The dipole polarizability of a tenth-power sombrero well, in two dimensions

One particle moves in the 2D continuum with H = −½∇² + V and V = −9r⁴ + 9r¹⁰/2. The positive function ψ = exp(−r⁶/2) solves Hψ = Eψ with E = 0, and so is the ground state. For W = r cos φ, bound α = 2⟨Wψ|(H − E)⁻¹|Wψ⟩/⟨ψ|ψ⟩ from both sides, using only averages in ψ. Bounds are rounded outwards. Widths are taken from the printed bounds; other table entries, intermediate steps and diagnostics use unrounded values.

As an exception, percentages come from the printed numbers.

The density ψ² has ⟨r²⟩ ≈ 0.505468 and ⟨r⁴⟩ ≈ 0.373282. With u = rψ′/ψ, ⟨u²⟩ ≈ 4.00000, ⟨u²r²⟩ ≈ 5.05468 and ⟨u²r⁴⟩ ≈ 6.71908, and by parts ⟨2urᵏ⟩ = −(k + 2)⟨rᵏ⟩. The angular factor Y = cos φ has mean square 1/2, and −r²∇²Y = Y.

For a trial response Fψ, the energy above E is ½⟨|∇F|²⟩, so Hylleraas's principle reads α ≥ ⟨4FW − |∇F|²⟩. With F = f(r)Y this is (1/2)⟨4fr − f′² − f²/r²⟩. The best multiple of r gives Kirkwood's α ≥ (1/2)×1.0109²/2.0000 ≈ 0.2554. Adding r³ gives the matrix [2.00000, 2.02187; 2.02187, 3.73282] and source v = (1.01094, 0.746564), so f = 0.6703 r − 0.1631 r³ and α ≥ (1/2)×0.555915 ≈ 0.27795.

From above, take any flow J that carries the induced charge, −∇·(ψ²J) = 2ψ²W. Then ⟨4FW − |∇F|²⟩ = ⟨|J|² − |J − ∇F|²⟩, so α ≤ ⟨|J|²⟩ (Thomson's principle), with no need for a gap. For J = aY r̂ + br∇Y, any a(r) fixes b = 2r² + ra′ + (1 + 2u)a, and α ≤ (1/2)⟨a² + b²⟩. A purely angular flow gives α ≤ 2⟨r⁴⟩ ≈ 0.7466. For a = c, the bound is (1/2)[1.49313 − 2×3.03281c + Bc²], with B = 4×4.00000 − 2 ≈ 14.0000. At c ≈ 0.2166 it is α ≤ 0.4181. Two terms have B = [14.0000, 14.1531; 14.1531, 17.1710] and the source 3v, so a = 0.5084 − 0.2886 r² and α ≤ 0.29884.

With n terms on each side (powers 1, 3, 5, 7, … in f, and one lower in a):
n | ms | α ≥ | α ≤ | width/α
1 | 1 | 0.255 | 0.419 | 59%
2 | 2 | 0.277 | 0.299 | 7.9%
3 | 3 | 0.2788 | 0.2800 | 0.43%
4 | 5 | 0.278878 | 0.278899 | 0.0075%
6 | 13 | 0.2788796 | 0.2788843 | 0.0017%
8 | 20 | 0.278879655 | 0.278879671 | 5.7×10⁻⁶%

Before rounding, the width is exactly ⟨|J − ∇F|²⟩. The flow accounts for 85% of it at n = 1 and 91% at n = 2. Kirkwood's value, 0.255498, is 8.4% too low. Read backwards with the last row, Unsöld's α ≤ 2⟨W²⟩/Δ limits the gap Δ from E to this channel's spectrum to at most 1.813.